Three biased qubits on a chain with antisymmetric exchange, and one mode with anisotropic coupling

With Pauli matrices X, Y, Z and an untruncated oscillator a, in units of a's quantum,
H = 0.25(X₁ + X₂ + X₃) + Z₁ + Z₂ + 2Z₃ − 0.5(X₁Z₂ − Z₁X₂ + X₂Z₃ − Z₂X₃) + a†a + [(0.3(X₁ + X₃) − 0.15i(Y₁ + Y₃) − 0.6X₂ + 0.3iY₂)a† + h.c.].
Bound the ground energy E from below, by sums of squares and by constraints on the ground state's moments.

Bounds are rounded outwards (lower ones down, upper ones up). Gaps and percentages come from the printed numbers.

H is real. A Ritz state with up to 8 quanta gives E ≤ −4.36132461, which is S ≈ 0.0335 below the uncoupled level at −4.3278. Dropping the square A†A with A = 0.3(X₁ + X₃) − 0.15i(Y₁ + Y₃) − 0.6X₂ + 0.3iY₂ + a leaves −0.675 + 0.25(X₁ + X₂ + X₃) + 0.91Z₁ + 0.64Z₂ + 1.91Z₃ + 0.36(X₁X₂ + X₂X₃) − 0.5(X₁Z₂ − Z₁X₂ + X₂Z₃ − Z₂X₃) + 0.09(Y₁Y₂ + Y₂Y₃) − 0.18X₁X₃ − 0.045Y₁Y₃, so E ≥ −4.4302, a gap of 2.1 S.

Any other squares A†A may be dropped too, if what remains acts on the qubits alone. Letting A combine a, a† and qubit operators of the same symmetry gives −4.36172, closing 99% of that gap. Further terms in A, the best pair first, with the runners-up in brackets:
X₂Z₃a and X₂Z₃a†: −4.361420, 99.9% closed (in their place, the pair with X₂a would reach about −4.361421 and that with Z₁X₂Z₃a −4.361426).

Pruned and rounded, such a certificate is H = R + Σ Qᵢⱼvᵢ†vⱼ, with Q positive semidefinite and given by its lower triangle:
v = (X₁, iY₁, X₂, iY₂, X₃, iY₃, a, a†),
Q = [0.099; −0.052, 0.029; −0.208, 0.108, 0.465; 0.155, −0.078, −0.359, 0.288; 0.115, −0.057, −0.271, 0.22, 0.171; −0.099, 0.049, 0.241, −0.2, −0.156, 0.146; 0.28, −0.158, −0.539, 0.359, 0.251, −0.199, 0.976; 0.02, −0.008, −0.061, 0.059, 0.049, −0.049, 0, 0.024].
Expanding reproduces H's terms with oscillators, here up to adjoints:
X₁a: 0.28 + 0.02 = 0.3
iY₁a: 0.158 − 0.008 = 0.15
X₂a: −0.539 − 0.061 = −0.6
iY₂a: −0.359 + 0.059 = −0.3
X₃a: 0.251 + 0.049 = 0.3
iY₃a: 0.199 − 0.049 = 0.15
a†a: 0.976 + 0.024 = 1
What remains is R = −1.222 + 0.25(X₁ + X₂ + X₃) + 0.896Z₁ + 0.282Z₂ + 1.688Z₃ + 0.416X₁X₂ − 0.5(X₁Z₂ − Z₁X₂ + X₂Z₃ − Z₂X₃) + 0.156Y₁Y₂ − 0.23X₁X₃ − 0.098Y₁Y₃ + 0.542X₂X₃ + 0.4Y₂Y₃, whose lowest eigenvalue gives E ≥ −4.384. This short version closes 67% of the first gap.

Allowing every A that is linear in the oscillator is the same as minimizing ⟨H⟩ over moments of degree 2 with all ⟨A†A⟩ ≥ 0, and gives −4.36132462. An eigenstate also has ⟨[H, O]⟩ = 0.
A ground state has ⟨O†[H, O]⟩ ≥ 0 as well, since O cannot lower its energy. One case limits the fourth moment:
O = a²: ⟨0.6(X₁a†²a + X₃a†²a) − 0.3i(Y₁a†²a + Y₃a†²a) − 1.2X₂a†²a + 0.6iY₂a†²a + 2a†²a²⟩ ≤ 0.

With O running over the products whose commutator fits the degree, and ⟨Oᵢ†[H, Oⱼ]⟩ a positive matrix, these constraints leave the bound at −4.36132462, a gap of 3.0e-7 S, both at degree 2 (199 moments, 0.5 s) and at degree 4 (491 moments, 8 s). The solver's residuals are bounded with the ground state's ‖aᵏψ‖ ≤ 1.8ᵏ, which follows from taking those powers for O. Maximizing ⟨H⟩ under all the constraints gives E ≤ −4.3613191 with no trial state.

With ⟨H⟩ held below the Ritz bound, the squares and commutators of degree 4, with the limits on fourth moments, enclose these moments of the equal mixture of ground states:
moment | optimum with squares of degree 2 (uncertified) | proved
⟨X₁⟩ | −0.660 | [−0.6598, −0.6597]
⟨Z₁⟩ | −0.741 | [−0.7411, −0.7410]
⟨X₂⟩ | −0.149 | [−0.1494, −0.1493]
⟨Z₂⟩ | −0.958 | [−0.9580, −0.9579]
⟨X₃⟩ | 0.084 | [0.0841, 0.0843]
⟨Z₃⟩ | −0.992 | [−0.9918, −0.9917]
⟨X₁Z₂⟩ | 0.637 | [0.6369, 0.6370]
⟨Z₁X₂⟩ | 0.046 | [0.0460, 0.0462]
⟨X₂Z₃⟩ | 0.152 | [0.1517, 0.1518]